Effective mass along ∇y from the ground state's density, in a monoclinic lattice with space group P2₁/m

In the infinite continuum, H = −∇² + (∇²√ρ)/√ρ has ground state √ρ, where

ρ = 1 − 0.25 C₁ − 0.35 C₂ + 0.5 C₃
C₁ = cos x
C₂ = cos z
C₃ = sin y sin z

The coordinates are the phases of the reciprocal basis vectors, in which ∇² = ∂x² + 0.5∂x∂z + 1.25∂y² + 1.5∂z². For small k along ∇y the lowest band is φ|k|². Bound φ = m/m*, which is also a mean-field condensate's superfluid fraction at this density.

Bounds are rounded outwards (lower ones down, upper ones up). Percentages come from the printed numbers.

For periodic u, the state √ρ exp(iκ(y + u)) has energy κ²J, where J = ⟨ρ|∇(y + u)|²⟩ is a mean over the cell. The best u is exact to order κ², so φ = min J/1.25. Subdividing the cell proves 0.13 ≤ ρ ≤ 1.87, so φ ≥ 0.13. By Cauchy–Schwarz, any conserved current also gives a lower bound. A uniform one gives φ ≥ 1/⟨1/ρ⟩ ≥ 0.79, and straight streamlines (Leggett) the mean of each line's harmonic mean, φ ≥ 0.92. At fixed y, ρ averages to 1, so no u(y) improves on φ ≤ 1.

Any u has a residual r = ∇·ρ∇(y + u), and correcting it would lower J by exactly ⟨r (−∇·ρ∇)⁻¹ r⟩. Replacing ρ there by its extremes puts the minimum between J − R/0.13 and J − R/1.87, where R = ⟨r (−∇²)⁻¹ r⟩. These six waves are needed, with −∇²f = tf:

wave | t | mean square
f₁ = cos y sin z | 2.75 | 1/4
f₂ = sin(x − z) cos y | 3.25 | 1/4
f₃ = sin(x + z) cos y | 4.25 | 1/4
f₄ = sin 2y | 5 | 1/2
f₅ = cos y sin 2z | 7.25 | 1/4
f₆ = sin 2y cos 2z | 11 | 1/4

∇y·∇C₁ = 0, ∇y·∇C₂ = 0 and ∇y·∇C₃ = 1.25 f₁. So u = 0 has r = 0.625 f₁ and R = 0.625²×(1/4)/2.75 ≈ 0.03551, giving 0.781 ≤ φ ≤ 0.985, which gains nothing from below. Next vary u in f₁.

−∇·(C₁∇f₁) = −(5/4) f₂ + (3/2) f₃
−∇·(C₂∇f₁) = (17/8) f₅
−∇·(C₃∇f₁) = (5/8) f₄ − (11/8) f₆

With coefficient c₁, J = 1.25 − 0.3125 c₁ + 0.6875 c₁². Near its minimum, u = 0.23 f₁ has J ≈ 1.2145 and
r = −0.0075 f₁ − 0.071875 f₂ + 0.08625 f₃ − 0.071875 f₄ + 0.1710625 f₅ + 0.158125 f₆.
Then R ≈ 0.00293 (its largest parts being 34% from f₅, 19% from f₆ and 18% from f₄), so 0.953 ≤ φ ≤ 0.971. The best u has the symmetry of ∇y·∇ρ, and all such waves up to a cutoff give:

symmetrized waves in u | J/1.25 ≤ | φ ≥ | φ ≤ | width/(1 − φ) | time
2 with t ≤ 2.75 | 0.972 | 0.953 | 0.971 | 57% | 19 ms
5 with t ≤ 5 | 0.971 | 0.959 | 0.970 | 35% | 0.7 ms
12 with t ≤ 7.25 | 0.9695 | 0.9648 | 0.9692 | 14% | 13 ms
27 with t ≤ 13 | 0.96880 | 0.96787 | 0.96873 | 2.7% | 13 ms
60 with t ≤ 20.5 | 0.96866 | 0.96841 | 0.96865 | 0.76% | 2 ms
133 with t ≤ 34.25 | 0.968621 | 0.968571 | 0.968618 | 0.15% | 19 ms
293 with t ≤ 56.25 | 0.9686114 | 0.9686076 | 0.9686111 | 0.011% | 39 ms
482 with t ≤ 77.75 | 0.96861064 | 0.96861007 | 0.96861060 | 0.0017% | 37 ms

So 1.03240662 ≤ m*/m ≤ 1.03240719. Second order in ρ − 1 gives 1 − 0.03551/1.25, which is provably too high, by about 9.5% of 1 − φ. Along ∇x, φ lies in [0.9618, 0.9619], so that direction is heavier. Along ∇z, φ lies in [0.8915, 0.8916], so that direction is heavier.

Changing the modulation gives:

ρ | second order | certified φ
1 − 0.125 C₁ − 0.175 C₂ + 0.25 C₃ | 0.9929 | [0.9927, 0.9928]
1 − 0.35 C₂ + 0.5 C₃ | 0.9716 | [0.9697, 0.9698]
1 − 0.25 C₁ + 0.5 C₃ | 0.9716 | [0.9698, 0.9699]
1 − 0.25 C₁ − 0.35 C₂ | 1 | 1